Ground state of 7 logarithmic charges on the real line beside 1 fixed charge

7 classical unit charges move on the real line, with the pair energy −ln|x − x′|. Each also has the energy U(x) = x²/2 − 3x − 3 ln|x|, from a displaced harmonic trap and a charge 3 fixed at 0. Find the lowest energy E₀, and how many charges lie on each side of 0.

Bounds, including the cost of any other n, are rounded outwards (lower ones down, upper ones up). Gaps come from the printed bounds.

With the order fixed, and the number n of charges left of 0, every term is convex, so the energy lies above its tangent plane and a stationary point is that sector's minimum. Following Stieltjes, let y = Π(x − x_i). The force on x_i from the other mobile charges is y″/(2y′), and must equal U′ = x − 3 − 3/x. So xy″ + (−2x² + 6x + 6)y′ vanishes at all 7 zeros of y, and is a multiple of y. The leading power fixes the factor as −14x + λ, with λ still free.

Moving −14xy to the left leaves a tridiagonal eigenvalue problem for λ:
1 ↦ 14x
x ↦ 12x² + 6x + 6
x² ↦ 10x³ + 12x² + 14x
x³ ↦ 8x⁴ + 18x³ + 24x²
x⁴ ↦ 6x⁵ + 24x⁴ + 36x³
x⁵ ↦ 4x⁶ + 30x⁵ + 50x⁴
x⁶ ↦ 2x⁷ + 36x⁶ + 66x⁵
x⁷ ↦ 42x⁷ + 84x⁶
The leading minors of λ minus this matrix, by the three-term recursion, are
λ
λ² − 6λ − 84
λ³ − 18λ² − 180λ + 1008
λ⁴ − 36λ³ − 96λ² + 5688λ + 2016
λ⁵ − 60λ⁴ + 480λ³ + 13176λ² − 82656λ − 338688
λ⁶ − 90λ⁵ + 1980λ⁴ + 9576λ³ − 449136λ² + 434592λ + 9555840
λ⁷ − 126λ⁶ + 4956λ⁵ − 45864λ⁴ − 920592λ³ + 13125024λ² + 15731712λ − 254596608
λ⁸ − 168λ⁷ + 10080λ⁶ − 238896λ⁵ + 673056λ⁴ + 50181120λ³ − 460064448λ² − 988339968λ + 9087676416

The last has 8 real roots. Each gives a y with a different n, as isolating its zeros in interval arithmetic shows, so every sector is covered. Σx and E use the unrounded zeros.
λ | Σx | zeros | n | E, at least
−12.941 | 27.47 | 1.638, 2.422, 3.155, 3.88, 4.623, 5.417, 6.336 | 0 | −58.610948
−4.584 | 23.292 | −1.071, 2.023, 2.858, 3.638, 4.419, 5.241, 6.184 | 1 | −55.2547
4.415 | 18.793 | −1.44, −0.737, 2.437, 3.328, 4.168, 5.031, 6.006 | 2 | −48.5613
14.114 | 13.943 | −1.736, −1.062, −0.548, 2.884, 3.843, 4.771, 5.791 | 3 | −38.5267
24.512 | 8.744 | −1.995, −1.337, −0.832, −0.428, 3.376, 4.433, 5.526 | 4 | −25.0502
35.582 | 3.209 | −2.231, −1.583, −1.082, −0.675, −0.346, 3.944, 5.181 | 5 | −7.9801
47.292 | −2.646 | −2.449, −1.81, −1.312, −0.901, −0.562, −0.287, 4.675 | 6 | 12.8871
59.61 | −8.805 | −2.654, −2.023, −1.527, −1.114, −0.766, −0.477, −0.243 | 7 | 37.8483
Each sector attains its E, so −58.610948 ≤ E₀ ≤ −58.610947, with n = 0. Any other n costs at least 3.3 more. For n = 0, y ≈ x⁷ − 27.47x⁶ + 315.1x⁵ − 1953x⁴ + 7049x³ − 14779x² + 16619x − 7705.

Cluster bounds, for comparison. Averaging over all subsets of m charges, E is 42/(m(m − 1)) times the mean energy of a subset in the weaker field tU, with t = (m − 1)/6. The same equation gives a subset's minimum. The last column is the gap per pair, relative to the unit coupling.
m | t | best positions | minimum | factor | lower bound | gap
2 | 1/6 | 2.352, 5.472 | −3.37106 | 21 | −70.793 | 58%
3 | 1/3 | 2.043, 3.877, 5.836 | −9.32431 | 7 | −65.271 | 32%
4 | 1/2 | 1.878, 3.218, 4.554, 6.036 | −17.85554 | 7/2 | −62.495 | 18%
5 | 2/3 | 1.771, 2.843, 3.879, 4.952, 6.168 | −28.92812 | 21/10 | −60.750 | 10%
6 | 5/6 | 1.695, 2.598, 3.453, 4.313, 5.221, 6.263 | −42.518574 | 7/5 | −59.527 | 4.4%